Which orbitals give the best lower bound from a few operators: one C–N σ bond and one lone pair of N-methylformamide with its N–C3 bond stretched to 1.85 Å

N-methylformamide (C₂H₅NO, SMILES CNC=O, with its heavy atoms numbered from the left), with its N–C3 bond stretched from 1.34 to 1.85 Å. We keep 4 electrons in 3 localized RHF/6-31G orbitals, and freeze the other 28. Filled in the mean field: 1 = σ(N–C3), 2 = p(N). Empty: 3 = σ*(N–C3).

Let a_p and b_p remove an up and a down electron from orbital p, and E_pq = a_p†a_q + b_p†b_q. Then H = Σ h_pq E_pq + ½ Σ (pq|rs) (E_pq E_rs − δ_qr E_ps) is defined by these rounded integrals, with h_pq = h_qp and (pq|rs) = (qp|rs) = (rs|pq). Any others are set to zero. That can drop small repulsion integrals, apart from their mean field, which we add to h. With that and the rounding, this H is only a model of the active space. Energies are in millihartree.
h11 = −2168, h22 = −1954, h33 = −1519, h13 = −307
(11|11) = 600, (11|22) = 490, (11|33) = 554, (22|22) = 619, (22|33) = 443, (33|33) = 575
(12|12) = 42, (13|13) = 162, (23|23) = 20
(11|13) = 52, (22|13) = 139, (33|13) = −4
(12|23) = 24

E₀ is the lowest energy of this finite-basis H for 4 electrons with total spin 0. ⟨H⟩ is linear in the moments γ_pq = ⟨E_pq⟩ and Γ(pq|rs) = ⟨E_pq E_rs⟩ − δ_qr γ_ps, the spin-free one- and two-electron reduced density matrices (RDMs). As H is real, we can take the state to be real, with γ_pq = γ_qp and Γ(pq|rs) = Γ(rs|pq) = Γ(qp|sr). Minimizing ⟨H⟩ over all values of the moments that meet a chosen set of necessary conditions is a semidefinite program, and gives a lower bound (the variational 2-RDM method, or bootstrap).

Our operators are the excitations E_pq, the triplet excitations M_pq = √6 b_p†a_q, the singlet pairs S_pq = b_q a_p + b_p a_q, the triplet pairs T_pq = √6 a_q a_p, the hole pairs S† and T†, and c_p = √2 a_p and c†. The square roots only clear fractions. Averaging a state over all directions of its spin leaves γ and Γ unchanged, so we always do so, for trial states too. Then γ and Γ determine the averages of our operators' products. Normal ordering gives
⟨E_pq†E_rs⟩ = δ_pr γ_qs + Γ(qp|rs)
⟨M_pq†M_rs⟩ = 3δ_pr γ_qs − Γ(qp|rs) − 2Γ(qs|rp)
⟨S_pq†S_rs⟩ = Γ(pr|qs) + Γ(ps|qr)
For holes, add 2δ_pq w_rs + 2δ_rs w_pq − δ_ps w_rq − δ_rq w_ps to each Γ(pq|rs), where w = δ − γ.

The N-representability conditions that we impose are:
- Sum rules, two for the number of electrons and one for the total spin: R = Σ γ_pp − 4, R_pq = Σ_r Γ(pq|rr) − 3γ_pq and V_pq = Σ_r Γ(pr|rq) are zero.
- Box bounds: 0 ≤ γ_pp ≤ 2, 0 ≤ Γ(pp|qq) ≤ 4, and any other γ is within ±1 and Γ within ±2.
- ⟨A†A⟩ ≥ 0 for each single operator A above.
- The square O†O has ⟨O†O⟩ ≥ 0 for every real combination O of the operators in a chosen basis, so that their moment matrix ⟨A†B⟩ is positive semidefinite. It has a block for each type of operator, and the constant 1 counts as type E. Complete blocks give the P (S, T), Q (S†, T†) and G (E, M) conditions. With only two holes, Q alone would already be exact.

This H is small enough to diagonalize, so we do that first. To make a trial state, we take the main kets of the exact lowest state, and optimize and round their amplitudes. This trial state, which we don't normalize, gives an upper bound. In its kets, pq creates the singlet pair a_p†b_q† + a_q†b_p†, and pp creates a_p†b_p†.
ψ = 20|11 22⟩ − 3|22 33⟩
Its energy is U ≈ −5171.687, and its correlation energy, counted from its first ket, is 23. The orbitals hold 1.96, 2.00 and 0.04 electrons. By the gap we mean U minus the lower bound, and by a gain or loss a rise or fall of the lower bound. We also solve with complete blocks beforehand, and use that bound and E₀ to judge our progress and decide when to stop.

We start with an empty basis. The bound is then −6361.

A complete block is the same condition in any orbitals, but a few operators are not, and nor are the box bounds. We add up to 12 operators in these orbitals, and then start again in atom-centred orbitals that span the same space. To set that budget, we made a first run in each set of orbitals, not shown here. Each could go past 12 operators while its gap was still large, but had to stop once it had 24 or more. They added 8 and 6 respectively. We took the smallest number, but at least 12. At each step we look for single operators or small groups that would rule out the current minimizer, and shortlist them, mainly by cheap estimates that use ψ. We try each candidate by solving again, and keep the one that raises the bound most per operator. Those that we show or work through are picked afterwards: the winner, and a sample that favours large gains and violations. Choices are made before rounding, and ties or very near ties are broken arbitrarily. Gains, losses and computed bounds follow from the rounded gaps, so a very small gain or loss shows as zero. Moments, matrix entries, weights and other diagnostics are each rounded from unrounded values, so they can disagree in the last digits, or show as zero when small. Numbers are computed in floating point unless they are called proved. Proved bounds are rounded outwards, and the windows between them come from the printed numbers, as do percentages. By the minimizer we mean the optimal moments, taken near their analytic centre if they aren't unique.

The dual solution is a certificate: it writes ⟨H⟩ as the bound plus nonnegative terms, such as weighted squares. A term's slack is its value in ψ, so the slacks add up to the gap and show where the bound, or ψ, falls short. In a tight certificate, an operator's square can therefore have a large weight only if the operator nearly annihilates ψ. A certificate's split into squares isn't unique, so squares that we quote in different places can come from different splits.

Step 1. The gap is 1189. We try 22 candidates, and show 12.
Terms with most slack, taking at most one from each block: 149(2 + Γ(12|23)) has 297; 162(2 + Γ(13|13)) has 276.
(a) The minimizer has Γ(13|22) = −2 (0.00 in ψ; coefficient 278 in ⟨H⟩, counting every term with this moment), Γ(12|23) = −2 (0.00 in ψ; coefficient 48 in ⟨H⟩), γ11 = 2, γ13 = 0, γ33 = 0, Γ(11|22) = 4, Γ(12|21) = −2, Γ(22|33) = 0 and Γ(23|32) = 0. For O = M21 − M23,
⟨O†O⟩ = [3γ11 − 2Γ(11|22) − Γ(12|21)] + [3γ33 − 2Γ(22|33) − Γ(23|32)] − 2[3γ13 − Γ(12|23) − 2Γ(13|22)] = 0.00 + 0.00 − 12.00 = −12.00, against 0 in ψ.
Adding M21 and M23 would constrain Γ(12|23) and Γ(13|22), whose box-bound terms have slack 297 + 147 = 444. They gain 442.
(b) The minimizer has Γ(12|32) = −2 (0.00 in ψ; coefficient 48 in ⟨H⟩) and γ22 = 2. For O = M12 − M23,
⟨O†O⟩ = [3γ22 − 2Γ(11|22) − Γ(12|21)] + [3γ33 − 2Γ(22|33) − Γ(23|32)] + 6Γ(12|32) = 0.00 + 0.00 − 12.00 = −12.00, against 0.1 in ψ.
Adding M12 and M23 would constrain Γ(12|32), whose box-bound term has slack 96. They gain 96.
(c) The minimizer has Γ(12|23) = −2 (0.00 in ψ; coefficient 48 in ⟨H⟩) and Γ(13|22) = −2 (0.00 in ψ; coefficient 278 in ⟨H⟩). For A = S12† and B = S23†,
⟨A†A⟩ = 2 − γ11 − γ22 + Γ(11|22) + Γ(12|21) = 0
⟨A†B⟩ = −γ13 + Γ(12|23) + Γ(13|22) = −4, ⟨B†B⟩ = 2 − γ22 − γ33 + Γ(22|33) + Γ(23|32) = 0
So O = A + B has ⟨O†O⟩ = −8.0, against 0 in ψ.
Adding S12† and S23† would constrain Γ(12|23) and Γ(13|22), whose box-bound terms have slack 297 + 147 = 444. They gain 442.
Gains from other candidates: E12, E21 and E23 → 595; E12, E21 and E32 → 439; E21 and E23 → 416; M12 and M21 → 84; M13 and M22 → 442; M13, M22 and M33 → 666; M22 and M31 → 366; S11, S13 and S33 → 786; S12 and S23 → 291.
We keep S11, S13 and S33. To see why S33 and S11 go together, note that S33|22 33⟩ = S11|11 22⟩. These kets have amplitudes −3 and 20 in ψ, so they cancel in S33 + 0.15 S11. Its square averages to 0 in ψ, against 0.088 for S33 alone. The new certificate has S11 in the square of S33 − 0.92 S13 + 0.36 S11, with weight 111, and its cross terms with S11 supply all of the coefficient 162 of Γ(13|13) in ⟨H⟩.

Step 2. The gap is 403. We try 22 candidates, and show 8.
Terms with most slack: 73(2 + Γ(13|22)) has 147; 48(2 + Γ(12|32)) has 96.
(a) The minimizer has Γ(12|32) = −2 (0.00 in ψ; coefficient 48 in ⟨H⟩), Γ(23|23) = −2 (0.00 in ψ; coefficient 20 in ⟨H⟩), Γ(11|33) = 0.19, Γ(13|31) = −0.10, Γ(13|33) = −0.07, Γ(22|22) = 1.90 and Γ(33|33) = 0.10. For O = S13 + S22 + S33,
⟨O†O⟩ = [Γ(11|33) + Γ(13|31)] + 2Γ(22|22) + 2Γ(33|33) + 4Γ(12|32) + 4Γ(13|33) + 4Γ(23|23) = 0.09 + 3.80 + 0.20 − 8.00 − 0.28 − 8.00 = −12.19, against 4.1 in ψ.
Adding S22 would constrain Γ(12|32), Γ(12|12) and Γ(23|23), whose box-bound terms have slack 96 + 84 + 40 = 220. It gains 132.
(b) The minimizer has Γ(12|12) = −2 (0.00 in ψ; coefficient 42 in ⟨H⟩) and Γ(12|32) = −2 (0.00 in ψ; coefficient 48 in ⟨H⟩). For A = M12, B = M21 and C = M23,
⟨A†A⟩ = 3γ22 − 2Γ(11|22) − Γ(12|21) = 0
⟨A†B⟩ = −3Γ(12|12) = 6, ⟨B†B⟩ = 3γ11 − 2Γ(11|22) − Γ(12|21) = 0.29
⟨A†C⟩ = −3Γ(12|32) = 6, ⟨B†C⟩ = 3γ13 − Γ(12|23) − 2Γ(13|22) = 2.49, ⟨C†C⟩ = 3γ33 − 2Γ(22|33) − Γ(23|32) = 0.29
So O = A − 0.6B − 0.6C has ⟨O†O⟩ = −12, against 0.1 in ψ.
Adding M12, M21 and M23 would constrain Γ(13|22), Γ(12|32) and Γ(12|12), whose box-bound terms have slack 147 + 96 + 84 = 327. They gain 286.
Gains from other candidates: E12, E21 and E23 → 288; M12 and M21 → 84; M21 and M23 → 108; S11†, S13† and S22† → 315; S11†, S22† and S33† → 148; S12† and S23† → 168.
We keep S22, which takes a singlet pair from p(N).

In tables, O combines the new operators, and perhaps some already in the basis, so that its square has a negative average at the minimizer.

Step 3. The gap is 270.9. We try 22 candidates, and show 8.
add | O | ⟨O†O⟩ | in ψ | gain
E13, E22 | E13 + 0.4 E22 | −1.0 | 0.68 | 120.2
E21, E23 | E21 + E23 | −1.5 | 0 | 153.1
M11, M13 | M11 + M13 | −5.4 | 0.13 | 180.3
M12, M21 | M12 − M21 | −11 | 0.1 | 80.6
M12, M21, M32 | M12 − 0.9 M21 − 0.3 M32 | −12 | 0.7 | 215.2
M13, M22 | M13 − M22 | −5.0 | 0.13 | 179.2
S12, S23 | S23 + 0.7 S12 | −2.2 | 1.0 | 139.7
S11†, S13† | S11† − S13† | −3.6 | 0.09 | 180.7
We keep S11† and S13†.

If a square averages to −v at the minimizer, forcing it up to zero should raise the bound by about kv²/2, where k is its stiffness. A new operator often gains more than that, since it allows other squares too. One extra solve gives the stiffness of every square: 1/k = gᵀ(∇²Φ)⁻¹g, where g is the gradient of that average with respect to the independent moments, and Φ = −μ Σ log det is the interior-point solver's barrier, summed over the blocks and scalar inequalities, at the central path's point with μ = gap/200. These estimates can be a poor guide, so we leave them out at steps where box bounds account for much of the gap, and out of a step's table, or its set of worked examples, if that has an estimate far above the gap.

Step 4. The gap is 90.2. We try 22 candidates, and show 7.
Slack in each block or other part of the certificate, leaving out any that rounds to zero: box bounds 1, single operators 6, S 80, S† 3.
add | lowest eigenvector of the enlarged matrix | eigenvalue −v | eigenvector's square in ψ | k | kv²/2 | gain
E12, E21 | 0.7 E12 + 0.7 E21 | −1.8 | 0.02 | 74 | 120 | 33.1
M12, M21 | 0.7 M12 − 0.7 M21 | −5.4 | 0.07 | 8.2 | 120 | 33.3
M12, M23 | 0.8 M12 + 0.6 M23 | −0.59 | 0.084 | 7.6 | 1.3 | 1.5
M13, M22 | 0.7 M13 − 0.7 M22 | −0.28 | 0.066 | 83 | 3.3 | 3.6
M13, M33 | 0.7 M13 + 0.7 M33 | −0.28 | 0.066 | 90 | 3.5 | 3.6
S12, S23 | S23 + 0.2 S12 | −0.13 | 0.16 | 180 | 1.5 | 2.6
S22† | 0.7 S11† + 0.7 S22† − 0.1 S13† | −3.7 | 0.04 | 16 | 110 | 41.2
We keep S22†, which puts a singlet pair into p(N). Since S22† puts an electron into the nearly full p(N), it nearly annihilates ψ, and its square averages to about 0 there. The new certificate has S22† in the square of S13† + 0.66 S11† + 0.12 S22†, with weight 109, and its cross terms with S22† supply 35 of the coefficient 42 of Γ(12|12) in ⟨H⟩.

Step 5. The gap is 49.0. We try 22 candidates, and show 10.
add | eigenvector | −v | in ψ | k | kv²/2 | gain
1, E13 | 0.9 E13 + 0.4 | −0.30 | 0.22 | 650 | 29 | 27.1
E12, E32 | E12 − 0.2 E32 | −0.067 | 0.12 | 5200 | 12 | 7.4
E13, E22, E31 | 0.8 E13 + 0.5 E31 + 0.4 E22 | −1.3 | 0.92 | 19 | 16 | 44.8
E13, E31 | 0.9 E13 + 0.4 E31 | −0.38 | 0.14 | 260 | 19 | 31.8
M11, M31, M33 | 0.7 M33 − 0.5 M11 + 0.5 M31 | −1.7 | 1.2 | 12 | 17 | 33.5
M13, M31 | 0.9 M13 − 0.4 M31 | −1.2 | 0.42 | 30 | 22 | 42.1
M13, M33 | 0.7 M33 + 0.7 M13 | −0.82 | 0.066 | 55 | 18 | 39.0
M31, M33 | 0.9 M33 + 0.4 M31 | −1.2 | 1.0 | 17 | 12 | 32.1
S33† | 0.6 S13† − 0.6 S11† − 0.5 S33† − 0.03 S22† | −1.4 | 0.59 | 20 | 20 | 48.5
T12, T23 | 0.9 T23 − 0.3 T12 | −0.63 | 0.74 | 78 | 15 | 21.6
We keep S33†, which puts a singlet pair into σ*(N–C3). Note that S11†|22 33⟩ = S33†|11 22⟩. These kets have amplitudes −3 and 20 in ψ, so they cancel in S11† + 0.15 S33†. Its square averages to 0 in ψ, against 0.088 for S11† alone. The new certificate has S33† in the square of S11† − 0.65 S13† + 0.15 S33† + 0.1 S22†, with weight 99, and its cross terms with S33† supply 59 of the coefficient 162 of Γ(13|13) in ⟨H⟩.

With 8 operators added, the bound is −5172.200 and the gap is 0.513. We stop here, because little is left to gain in this way.

For a proof in whole numbers, we take the conditions that we chose, and leave out operators or split blocks wherever that loses little. We then search for whole numbers near their sum-of-squares certificate for 40⟨H⟩, by lattice reduction and simulated annealing, having found nothing good enough for 10⟨H⟩ or 20⟨H⟩. Each Gram matrix Z below is given by its lower triangle. It is positive semidefinite, since in Gaussian elimination every pivot is positive, and so Σ Z_AB ⟨A†B⟩ ≥ 0.

S33: 5471
S13: −2962 1959
S11: 753 −398 104
S22: 101 −54 14 2
Pivots: 5471, 355, 0.10, 0.07

S13†: 12352
S11†: −1822 6039
S22†: 534 406 1978
S33†: −378 867 99 127
Pivots: 12352, 5770, 1914, 0.22

Single squares, with |O|² = O†O: 4898|S23†|² + 6573|S12†|²
Sum rules: −31558 R + 4027 R11 + 11120 R13 + 9000 R22 + 3822 R33 − 4313 V11 + 1920 V13 − 580 V22 − 3518 V33
Subtract the averages of all these from 40⟨H⟩. For example, these coefficients of 40⟨H⟩ split as follows:
γ13: −24560 = 8800 (S†) − 33360 (sum rules)
Γ(11|13): 4160 = −1592 (S) − 7288 (S†) + 13040 (sum rules)
Γ(12|12): 1680 = 56 (S) + 1624 (S†)
Γ(12|21): 1680 = 6573 (single squares) − 4893 (sum rules)
Γ(12|23): 1920 = 1920 (sum rules)
Γ(13|13): 6480 = 3012 (S) + 3468 (S†)
Γ(23|32): 800 = 4898 (single squares) − 4098 (sum rules)
The remainder is −206454 − 219γ22 + 22γ33, which by the box bounds is at least −206892.
So E₀ ≥ −206892/40. The computed bound was −5172.200, so this shorter proof gives up 0.100.

With the trial state, we have proved −5172.300 ≤ E₀ ≤ −5171.687, a window of 0.613, or 2.7% of ψ's correlation energy. Our earlier diagonalization gave E₀ ≈ −5172.161, so the lower bound is off by 0.139 and the upper by 0.474.

Now take atom-centred orbitals. In terms of the first set of orbitals χ, they are:
1 = sp(N→C3) ≈ 0.77χ1 + 0.64χ3
2 = sp(C3→N) ≈ 0.64χ1 − 0.77χ3
3 = p(N) ≈ χ2
The integrals are rounded afresh, so E₀ may change a little:
h11 = −2204, h22 = −1482, h33 = −1954, h12 = −263
(11|11) = 788, (11|22) = 404, (11|33) = 608, (22|22) = 688, (22|33) = 325, (33|33) = 619
(12|12) = 12, (13|13) = 57, (23|23) = 6
(11|12) = 2, (33|12) = −2
(13|23) = 7

As before, we first diagonalize H, solve with complete blocks, and make a trial state:
ψ = 10|12 33⟩ + 9|11 33⟩ + 6|22 33⟩
Its energy is U ≈ −5171.694, and its correlation energy, counted from the determinant of its most occupied natural orbitals, is 23. The orbitals hold 1.14, 0.86 and 2.00 electrons.

With the same starting basis, the bound is −5506.

Step 1. The gap is 334. We try 22 candidates, and show 7.
Terms with most slack: 57(2 + Γ(13|13)) has 114; the square of S22† with weight 43 has 44.
The off-diagonal moments that lower the minimizer's energy most, relative to ψ, are Γ(13|13) = −2 (0.00 in ψ; coefficient 57 in ⟨H⟩), γ12 = 1 (0.95 in ψ; coefficient −526 in ⟨H⟩), Γ(12|12) = −2 (0.34 in ψ; coefficient 12 in ⟨H⟩) and Γ(13|23) = −2 (0.00 in ψ; coefficient 14 in ⟨H⟩).
add | O | ⟨O†O⟩ | in ψ | gain
M12, M22 | M12 + 0.8 M22 | −7.7 | 0.08 | 8
M13, M23, M31 | M31 − 0.8 M13 − 0.8 M23 | −16 | 0.2 | 118
M13, M32 | M13 − M32 | −12 | 2.6 | 28
M23, M32 | M23 − M32 | −12 | 3.4 | 12
S11, S22, S33 | S22 + S33 + 0.7 S11 | −17 | 5.9 | 99
S11†, S22†, S33† | S11† + S22† + S33† | −24 | 2.8 | 150
S11†, S33† | S11† + S33† | −8.0 | 0.45 | 114
We keep S11† and S33†.

Step 2. The gap is 220.3. We try 22 candidates, and show 10.
Terms with most slack: the square of S22† with weight 43 has 44; 538(1 − γ12) has 29.
(a) The minimizer has Γ(13|23) = −2 (0.00 in ψ; coefficient 14 in ⟨H⟩), γ33 = 1 (2.00 in ψ), γ22 = 1, Γ(13|31) = −1 and Γ(23|32) = 1. For O = E13 + 0.6 E32,
⟨O†O⟩ = [γ33 + Γ(13|31)] + 0.36[γ22 + Γ(23|32)] + 1.2Γ(13|23) = 0.00 + 0.72 − 2.40 = −1.68, against 0.86 in ψ.
Adding E13 and E32 would constrain Γ(13|23), whose box-bound term has slack 28. They gain 22.9.
(b) The minimizer has Γ(33|33) = 0 (2.00 in ψ), γ11 = 2, Γ(11|22) = 2 and Γ(12|21) = −1. For O = S12† + S33†,
⟨O†O⟩ = [2 − γ11 − γ22 + Γ(11|22) + Γ(12|21)] + [4 − 4γ33 + 2Γ(33|33)] + 4Γ(13|23) = 0.00 + 0.00 − 8.00 = −8.00, against 1.3 in ψ.
Adding S12† would constrain γ12 and Γ(13|23), whose box-bound terms have slack 29 + 28 = 57. It gains 32.0.
(c) The minimizer has Γ(12|12) = −2 (0.34 in ψ; coefficient 12 in ⟨H⟩), Γ(11|11) = 2 and Γ(22|22) = 0. For O = S11† + S22†,
⟨O†O⟩ = [4 − 4γ11 + 2Γ(11|11)] + [4 − 4γ22 + 2Γ(22|22)] + 4Γ(12|12) = 0.00 + 0.00 − 8.00 = −8.00, against 2.8 in ψ.
Adding S22† would constrain Γ(12|12) and Γ(23|23), whose box-bound terms have slack 28 + 12 = 40. It gains 36.0.
Gains from other candidates: E12 and E21 → 14.0; E12, E21 and E22 → 26.1; M13, M23 and M32 → 40.0; M13 and M32 → 28.0; M23 and M31 → 25.1; S11, S12 and S22 → 38.0; T13 and T23 → 14.0.
We keep S22†, which puts a singlet pair into sp(C3→N). The new certificate has S22† in the square of S22† + 0.14 S11† + 0.07 S33†, with weight 22, and its cross terms with S22† supply all of the coefficient 12 of Γ(12|12) in ⟨H⟩.

Step 3. The gap is 184.3. We try 22 candidates, and show 8.
(a) The minimizer has Γ(13|23) = −2 (0.00 in ψ; coefficient 14 in ⟨H⟩), γ11 = 2, γ33 = 1, Γ(13|31) = −1 and Γ(23|32) = 1. For O = E31 + 0.8 E23,
⟨O†O⟩ = [γ11 + Γ(13|31)] + 0.64[γ33 + Γ(23|32)] + 1.6Γ(13|23) = 1.00 + 1.28 − 3.20 = −0.92, against 0.73 in ψ.
Adding E23 and E31 would constrain Γ(13|23), whose box-bound term has slack 28. They gain 8.2.
(b) The minimizer has Γ(11|11) = 2 (0.51 in ψ), Γ(11|12) = 0 (0.57 in ψ; coefficient 4 in ⟨H⟩), Γ(11|22) = 2 (0.63 in ψ), γ12 = 1, γ22 = 1 and Γ(12|21) = −1. For O = M11 − M12,
⟨O†O⟩ = [3γ11 − 3Γ(11|11)] + [3γ22 − 2Γ(11|22) − Γ(12|21)] − 2[3γ12 − 3Γ(11|12)] = 0.00 + 0.00 − 6.00 = −6.00, against 0.30 in ψ.
Adding M11 and M12 would constrain γ12, whose box-bound term has slack 29. They gain 4.0.
(c) The minimizer has Γ(11|33) = 2 and Γ(22|33) = 1. For O = M13 − M32,
⟨O†O⟩ = [3γ33 − 2Γ(11|33) − Γ(13|31)] + [3γ22 − 2Γ(22|33) − Γ(23|32)] + 6Γ(13|23) = 0.00 + 0.00 − 12.00 = −12.00, against 2.6 in ψ.
Adding M13 and M32 would constrain Γ(13|23), whose box-bound term has slack 28. They gain 28.0.
Gains from other candidates: the constant and E12 → 7.0; E13 and E32 → 22.9; M12 and M22 → 8.0; S12† → 32.0; S13† and S23† → 6.0.
We keep S12†, which puts a singlet pair into sp(N→C3) and sp(C3→N). The operator S12† + 0.9 S22† puts an electron into the bonding combination of sp(N→C3) and sp(C3→N), φ1 + 0.9φ2 (where φ_p is orbital p), which already holds 1.96 electrons. So its square averages to only 0.046 in ψ, against 1.3 for S12† alone. The new certificate has S12† in the square of S33† + 0.64 S11† + 0.35 S22† + 0.27 S12†, with weight 13, and its cross terms with S12† supply all of the coefficient 14 of Γ(13|23) in ⟨H⟩.

Step 4. The gap is 152.3. We try 20 candidates, and show 10.
(a) The minimizer has Γ(12|21) = −1 (0.63 in ψ; coefficient 12 in ⟨H⟩), γ11 = 2, γ12 = 1, γ22 = 1, Γ(11|11) = 2 and Γ(11|12) = 1. For O = E12 − 0.4 E11,
⟨O†O⟩ = [γ22 + Γ(12|21)] + 0.16[γ11 + Γ(11|11)] − 0.8[γ12 + Γ(11|12)] = 0.00 + 0.64 − 1.60 = −0.96, against 0.54 in ψ.
Adding E11 and E12 gains 72.3.
(b) The minimizer has Γ(11|22) = 2 (0.63 in ψ), Γ(12|22) = 1 (0.38 in ψ; coefficient 0 in ⟨H⟩) and Γ(22|22) = 0. For O = M12 + 0.6 M22,
⟨O†O⟩ = [3γ22 − 2Γ(11|22) − Γ(12|21)] + 0.36[3γ22 − 3Γ(22|22)] − 3.6Γ(12|22) = 0.00 + 1.08 − 3.60 = −2.52, against 0 in ψ.
Adding M12 and M22 gains 138.5.
(c) The minimizer has Γ(13|32) = −2 (−0.95 in ψ; coefficient 14 in ⟨H⟩) and Γ(12|33) = 1 (1.89 in ψ; coefficient −4 in ⟨H⟩). For A = S13† and B = S23†,
⟨A†A⟩ = 2 − γ11 − γ33 + Γ(11|33) + Γ(13|31) = 0
⟨A†B⟩ = −γ12 + Γ(12|33) + Γ(13|32) = −2, ⟨B†B⟩ = 2 − γ22 − γ33 + Γ(22|33) + Γ(23|32) = 2
So O = A + 0.6B has ⟨O†O⟩ = −1.7, against 0 in ψ.
Adding S13† and S23† gains 152.0, though neither helps alone.
Gains from other candidates: E13 and E23 → 131.7; M11 and M21 → 133.9; M11, M21 and M33 → 152.0; M12 and M33 → 109.4; M31 and M32 → 129.3; S11, S12 and S22 → 151.5; S12 and S22 → 110.3.
We keep S13† and S23†. Since S13† puts an electron into the nearly full p(N), it nearly annihilates ψ, and its square averages to about 0 there. The new certificate has S13† in the square of S13† + 0.51 S23†, with weight 274, and its cross terms with S13† supply −277 of the coefficient −526 of γ12 in ⟨H⟩.

With 6 operators added, the bound is −5172.040 and the gap is 0.346. We stop here, because little is left to gain in this way.

For a proof in whole numbers, we take the conditions that we chose, and leave out operators or split blocks wherever that loses little. We then search for whole numbers near their sum-of-squares certificate for 40⟨H⟩, by lattice reduction and simulated annealing, having found nothing good enough for 10⟨H⟩ or 20⟨H⟩. Each Gram matrix Z below is given by its lower triangle. It is positive semidefinite, since in Gaussian elimination every pivot is positive, and so Σ Z_AB ⟨A†B⟩ ≥ 0.

S11†: 8951
S12†: 5480 8322
S33†: 570 140 7802
S22†: 120 5440 60 5811
Pivots: 8951, 4967, 7757, 1.2

S13†: 15983
S23†: 5540 7163
Pivots: 15983, 5243

Sum rules: −12544 R + 5169 R11 − 11240 R12 + 2669 R22 + 3168 R33 − 7311 V11 − 10520 V12 − 531 V22 − 6392 V33
Subtract the averages of all these from 40⟨H⟩. For example, these coefficients of 40⟨H⟩ split as follows:
γ12: −21040 = −54760 (S†) + 33720 (sum rules)
Γ(11|12): 160 = 21920 (S†) − 21760 (sum rules)
Γ(12|12): 480 = 480 (S†)
Γ(12|21): 480 = 8322 (S†) − 7842 (sum rules)
Γ(12|33): −160 = 11080 (S†) − 11240 (sum rules)
Γ(13|13): 2280 = 2280 (S†)
Γ(13|23): 560 = 560 (S†)
Γ(13|31): 2280 = 15983 (S†) − 13703 (sum rules)
Γ(13|32): 560 = 11080 (S†) − 10520 (sum rules)
Γ(23|32): 240 = 7163 (S†) − 6923 (sum rules)
The remainder is −203368 − 1758γ33, which by the box bounds is at least −206884.
So E₀ ≥ −206884/40. The computed bound was −5172.040, so this shorter proof gives up 0.060.

With the trial state, we have proved −5172.100 ≤ E₀ ≤ −5171.694, a window of 0.406, or 1.8% of ψ's correlation energy. Our earlier diagonalization gave E₀ ≈ −5172.040, so the lower bound is off by 0.060 and the upper by 0.346.

Each set of orbitals has its own trial state, and complete blocks would leave them gaps of 0.474 and 0.346. So to compare them, we give how far each gap is above that:
operators added, at most | localized orbitals | atom-centred orbitals
0 | 1189 | 334
2 | 1189 | 220.0
3 | 403 | 184.0
5 | 270.4 | 152.0
6 | 89.7 | 0.000
8 | 0.039 | 0.000
The search in atom-centred orbitals stopped at 6 operators, so its column can't improve beyond that.